Error bounds on the π population of N1 in 2-borylpyridine

2-Borylpyridine, C₅H₆BN, is the planar ring N–C(BH₂)–CH–CH–CH–CH, numbered 1 to 6 in that order, with B7 on C2. The ring atoms lie on a circle in the yz plane, with z pointing from its centre to N1 and numbers increasing from +z towards +y, and outside bonds are radial (120° angles within substituents). It has N1–C2 = 1.36, C2–C3 = 1.41, C3–C4 = 1.40, C4–C5 = 1.39, C5–C6 = 1.41, C6–N1 = 1.32, C2–B7 = 1.55, B–H = 1.19 and C–H = 1.09 Å. Ĥ is the Coulomb Hamiltonian of 6 π electrons (42 more are frozen) in 7 orbitals: π₁² π₂² π₃² of Hartree–Fock (RHF) in cc-pVDZ, and the 4 virtual π combinations closest to the STO-3G space. Its rounded integrals define a finite-basis problem, not the continuum one. Energies are in mEh, with totals counted from E(RHF) = −271.965 Eh. The Fock levels are π₁ −538 (26% on N1), π₂ −382 (37% on C4), π₃ −351 (27% on C2), π₄ 139 (46% on B7), π₅ 218 (30% on C6), π₆ 299 (42% on B7) and π₇ 460 (23% on C2). Percentages are uncertified weights of orbitals on atoms and, below, of vectors in excitations i → a of the RHF determinant (only the largest are listed).

ψ is the lowest of 490 ¹A′ states (in Cs), and A is the π population of N1, the number of electrons in its atomic orbital. Operators are projected on these states. Atomic orbitals are the valence STO-3G functions, projected on the active orbitals and Löwdin-orthogonalized. Enclose ⟨A⟩ in ψ from the means E, a and standard deviations σ, Δ of Ĥ, A in trial states φ: the normalized Møller–Plesset wavefunctions through a given order. A sharp floor under the second level may be used. Bounds are rounded outwards. Widths are taken from the printed bounds; other table entries, intermediate steps and diagnostics use unrounded values.

As an exception, ratios quoted in the text come from the printed numbers. Bounds on sin θ and the margin after ± are rounded up, and the worst-case cos θ down.

The one-electron matrix of A has the rounded eigenvalues 0 (×6), 1. Filling the unrounded ones from either end with 3 pairs gives A₋ = 0 ≤ A ≤ A₊ = 2. Shell by shell, RHF gives 2×0.2582 (π₁) + 2×0.2859 (π₂) + 2×0.0004 (π₃) ≈ 1.089. The determinant's Δ² = 2×0.241² (π₂ → π₅) + 2×0.229² (π₁ → π₅) + 2×0.202² (π₂ → π₇) + 2×0.192² (π₁ → π₇) + 2×0.177² (π₂ → π₄) + 2×0.168² (π₁ → π₄) + … ≈ 0.704², and its σ² = 234² is 10% π₂ π₃ → π₄ π₅, 9.5% π₂² → π₅² and 8.4% π₁ π₂ → π₅ π₇. The second ¹A′ level (24% π₂ → π₄), rounded down, is β = 162. A verified Cholesky factorization of Ĥ − β plus a rank-one term proves that only ψ lies below it (this step needs the whole matrix, and is not timed below).

Write ψ = φ cos θ + χ sin θ, with χ ⊥ φ. Any admixture of levels above β adds to the spread of φ's energy, so (Temple, Eckart) tan θ ≤ σ/(β − E), which for order 1 is 102.6/(162 + 54.7): at worst, sin θ = 0.428 and cos θ = 0.9037. If B ⪰ 0 has mean b in φ, Cauchy–Schwarz gives ⟨B⟩ ≥ ⟨ψ|B|φ⟩²/b ≥ (b cos θ − Δ sin θ)²/b for a positive bracket (Weinhold). Here a = 1.088 and Δ = 0.6482. For B = A the bracket is 1.088×0.9037 − 0.6482×0.428 = 0.706, so ⟨A⟩ ≥ 0.706²/1.088 ≈ 0.45. For B = 2 − A the bracket is 0.912×0.9037 − 0.6482×0.428 = 0.547, so ⟨A⟩ ≤ 2 − 0.547²/0.912 ≈ 1.68. Without Δ, the bound a ± (A₊ − A₋) sin θ = 1.088 ± 0.856 is 1.4 times as wide.

The same steps for each trial state, with the milliseconds taken to find it, give:
φ | dimension | ms | E | σ | a | Δ | sin θ ≤ | lower | upper
RHF | 1 | <0.1 | 0.0 | 234 | 1.089 | 0.704 | 0.823 | A₋ | A₊
order 1 | 91 | 0.2 | −54.7 | 103 | 1.088 | 0.648 | 0.428 | 0.45 | 1.68
order 2 | 420 | 0.4 | −65.6 | 57.0 | 1.083 | 0.621 | 0.243 | 0.74 | 1.41
order 3 | 490 | 0.5 | −68.9 | 33.0 | 1.080 | 0.607 | 0.142 | 0.89 | 1.26
order 4 | 490 | 0.7 | −70.0 | 18.8 | 1.077 | 0.599 | 0.0808 | 0.97 | 1.18
order 6 | 490 | 0.9 | −70.4 | 5.71 | 1.075 | 0.593 | 0.0246 | 1.045 | 1.105
order 8 | 490 | 1 | −70.4 | 1.51 | 1.074 | 0.591 | 0.00652 | 1.066 | 1.082

The RHF value, 1.0891, is first excluded by order 8, and that proves that correlation in this space lowers ⟨A⟩ by 0.007 to 0.024. The width at order 8 is 105% of 0.0152, the distance from RHF's 1.0891 to the uncertified true 1.0739.

Diagonalization (uncertified) gives E₀ = −70.45 and ⟨A⟩ = 1.0739, and locates the slack. For some of the trial states, the table compares the bound on sin θ that an exact E₀ would allow with the true value, and then shows what the error χ is made of and how much it changes ⟨A⟩:
φ | E − E₀ | Eckart's √((E − E₀)/(β − E₀)) | true sin θ | χ | unsigned cosine of χ and (A − a)φ | linear term, sin 2θ ⟨χ, Aφ⟩ | ⟨A⟩ − a
order 1 | 16 | 0.27 | 0.16 | 85% doubles | 0.064 | −0.013 | −0.014
order 2 | 4.9 | 0.15 | 0.090 | 78% doubles | 0.082 | −0.0092 | −0.0095
order 3 | 1.5 | 0.082 | 0.050 | 71% doubles | 0.094 | −0.0058 | −0.0058
order 4 | 0.46 | 0.045 | 0.027 | 65% doubles | 0.10 | −0.0033 | −0.0033
order 6 | 0.036 | 0.013 | 0.0072 | 50% doubles | 0.098 | −0.00084 | −0.00084

At order 2, the bound on sin θ is 2.7 times the truth: it allows for an error only 232 above E₀, while the root-mean-square excitation is 633. For order 2, (A − a)φ is 95% singles and χ mainly doubles, and taking the two as parallel overstates the linear term 12-fold.

With order 8's sin θ ≤ 0.00652, the same quantity at some other places is bounded too:
place | range | RHF | a | Δ | lower | upper
C2 | [0, 2] | 0.957 | 0.956 | 0.616 | 0.948 | 0.965
C3 | [0, 2] | 0.957 | 0.960 | 0.604 | 0.952 | 0.968
C4 | [0, 2] | 0.962 | 0.968 | 0.606 | 0.960 | 0.977
C5 | [0, 2] | 0.979 | 0.979 | 0.603 | 0.971 | 0.988
C6 | [0, 2] | 0.95 | 0.958 | 0.603 | 0.950 | 0.967
B7 | [0, 2] | 0.1058 | 0.1039 | 0.309 | 0.0999 | 0.1081

This proves the order B7 < {C2, C6, C3, C4, C5} < N1.